Slicing a valley into transverse oscillators

(a) A particle in two dimensions has H = −∇² + V with V = 3x⁴ − x³ + (3x² + 4)²y² (ħ²/2m = 1). E₀ is its lowest energy. Bound E₀ from below by solving for y at fixed x, and from above by a trial state.
(b) As in (a), with V = 3x⁴ − 3x³ + (3x² + 4)²y².
(c) As in (a), with V = 3x⁴ − 4x³ + (3x² + 4)²y².

Bounds are rounded outwards (lower ones down, upper ones up). Gaps and percentages come from the rounded numbers as printed.

(a) At fixed x the y oscillator has energy at least 3x² + 4. So E₀ is at least the lowest level of a particle on the line, for which now V = 3x⁴ − x³ + 3x² + 4. For real W(x), integrating ‖ψ′ + Wψ‖² by parts gives H = A†A + U, with A = d/dx + W and U = V + W′ − W². As A†A ≥ 0, E₀ ≥ inf U, and a number lies under U if the difference can be written with no negative term.

With W = ax, U = 3x⁴ − x³ + (3 − a²)x² + a + 4, and inf U is largest near a = 1.94. For W = 2x,
  W′ = 2 and W² = 4x²
  U = 3x⁴ − x³ − x² + 6
  U − 23/4 = 3x⁴ − x³ − x² + 1/4 = 3(x² − x/6 − 1/4)² + (1/4)(x − 1/2)² + x²/6 ≥ 0
so E₀ ≥ 23/4 = 5.75.

Upper bound, in the plane. Under ψ², let x and y be independent Gaussians with variances α and β, and means x₀ and 0. The Gaussian has ⟨H⟩ = 1/(4α) + 1/(4β) + 3x₀⁴ − x₀³ + 18x₀²α − 3x₀α + 9α² + β(9x₀⁴ + 54x₀²α + 24x₀² + 27α² + 24α + 16), and α = 1/5, β = 1/10 and x₀ = 1/25 give E₀ ≤ 5/4 + 5/2 + 133478/390625 + 4284317/1953125 < 6.29.

So 5.75 ≤ E₀ ≤ 6.29, a gap of 8.7% of the zero-point energy (6.21). Numerically (uncertified) E₀ ≈ 6.204. On the same scale the lower bound misses it by 7.3%, and the upper by 1.4%. The problem on the line has its level near 6.183, so slicing causes 4.6% of the best lower bound's miss.

(b) At fixed x the y oscillator has energy at least 3x² + 4. So E₀ is at least the lowest level of a particle on the line, for which now V = 3x⁴ − 3x³ + 3x² + 4.

With W = ax, U = 3x⁴ − 3x³ + (3 − a²)x² + a + 4, and inf U is largest near a = 1.54. For W = 3x/2,
  W′ = 3/2 and W² = 9x²/4
  U = 3x⁴ − 3x³ + 3x²/4 + 11/2
  U − 11/2 = 3x⁴ − 3x³ + 3x²/4 = 3x²(x − 1/2)² ≥ 0
so E₀ ≥ 11/2 = 5.5.

With W = bx + a, U = 3x⁴ − 3x³ + (3 − b²)x² − 2abx − a² + b + 4, and inf U is largest near a = −0.178 and b = 1.90. For W = 7x/4 − 1/8,
  W′ = 7/4 and W² = 49x²/16 − 7x/16 + 1/64
  U = 3x⁴ − 3x³ − x²/16 + 7x/16 + 367/64
  U − 45/8 = 3x⁴ − 3x³ − x²/16 + 7x/16 + 7/64 = 3(x² − x/2 − 1/6)² + (3/16)(x − 1/6)² + 1/48 ≥ 0
so E₀ ≥ 45/8 > 5.62.

Upper bound, in the plane. The Gaussian has ⟨H⟩ = 1/(4α) + 1/(4β) + 3x₀⁴ − 3x₀³ + 18x₀²α − 9x₀α + 9α² + β(9x₀⁴ + 54x₀²α + 24x₀² + 27α² + 24α + 16), and α = 1/5, β = 1/10 and x₀ = 3/20 give E₀ ≤ 5/4 + 5/2 + 25983/160000 + 3626809/1600000 < 6.18.

So 5.62 ≤ E₀ ≤ 6.18, a gap of 8.8% of the zero-point energy (6.40). Numerically (uncertified) E₀ ≈ 6.082. On the same scale the lower bounds 5.50 and 5.62 miss it by 9.1% and 7.2%, and the upper by 1.5%. The problem on the line has its level near 6.058, so slicing causes 5.2% of the best lower bound's miss.

(c) At fixed x the y oscillator has energy at least 3x² + 4. So E₀ is at least the lowest level of a particle on the line, for which now V = 3x⁴ − 4x³ + 3x² + 4.

With W = ax, U = 3x⁴ − 4x³ + (3 − a²)x² + a + 4, and inf U is largest near a = 1.29. For W = 4x/3,
  W′ = 4/3 and W² = 16x²/9
  U = 3x⁴ − 4x³ + 11x²/9 + 16/3
  U − 132/25 = 3x⁴ − 4x³ + 11x²/9 + 4/75 = 3(x² − 2x/3 − 1/30)² + (4/45)(x − 3/4)² ≥ 0
so E₀ ≥ 132/25 = 5.28.

With W = bx + a, U = 3x⁴ − 4x³ + (3 − b²)x² − 2abx − a² + b + 4, and inf U is largest near a = −0.250 and b = 1.72. For W = 7x/4 − 1/4,
  W′ = 7/4 and W² = 49x²/16 − 7x/8 + 1/16
  U = 3x⁴ − 4x³ − x²/16 + 7x/8 + 91/16
  U − 273/50 = 3x⁴ − 4x³ − x²/16 + 7x/8 + 91/400 = 3(x² − 2x/3 − 1/4)² + (5/48)(x − 3/5)² + 1/400 ≥ 0
so E₀ ≥ 273/50 = 5.46.

Upper bound, in the plane. The Gaussian has ⟨H⟩ = 1/(4α) + 1/(4β) + 3x₀⁴ − 4x₀³ + 18x₀²α − 12x₀α + 9α² + β(9x₀⁴ + 54x₀²α + 24x₀² + 27α² + 24α + 16), and α = 1/5, β = 1/10 and x₀ = 1/5 give E₀ ≤ 5/4 + 5/2 − 2/625 + 7277/3125 = 75943/12500 < 6.08.

So 5.46 ≤ E₀ ≤ 6.08, a gap of 8.9% of the zero-point energy (6.95). Numerically (uncertified) E₀ ≈ 5.953. On the same scale the lower bounds 5.28 and 5.46 miss it by 9.7% and 7.1%, and the upper by 1.8%. The problem on the line has its level near 5.926, so slicing causes 5.5% of the best lower bound's miss.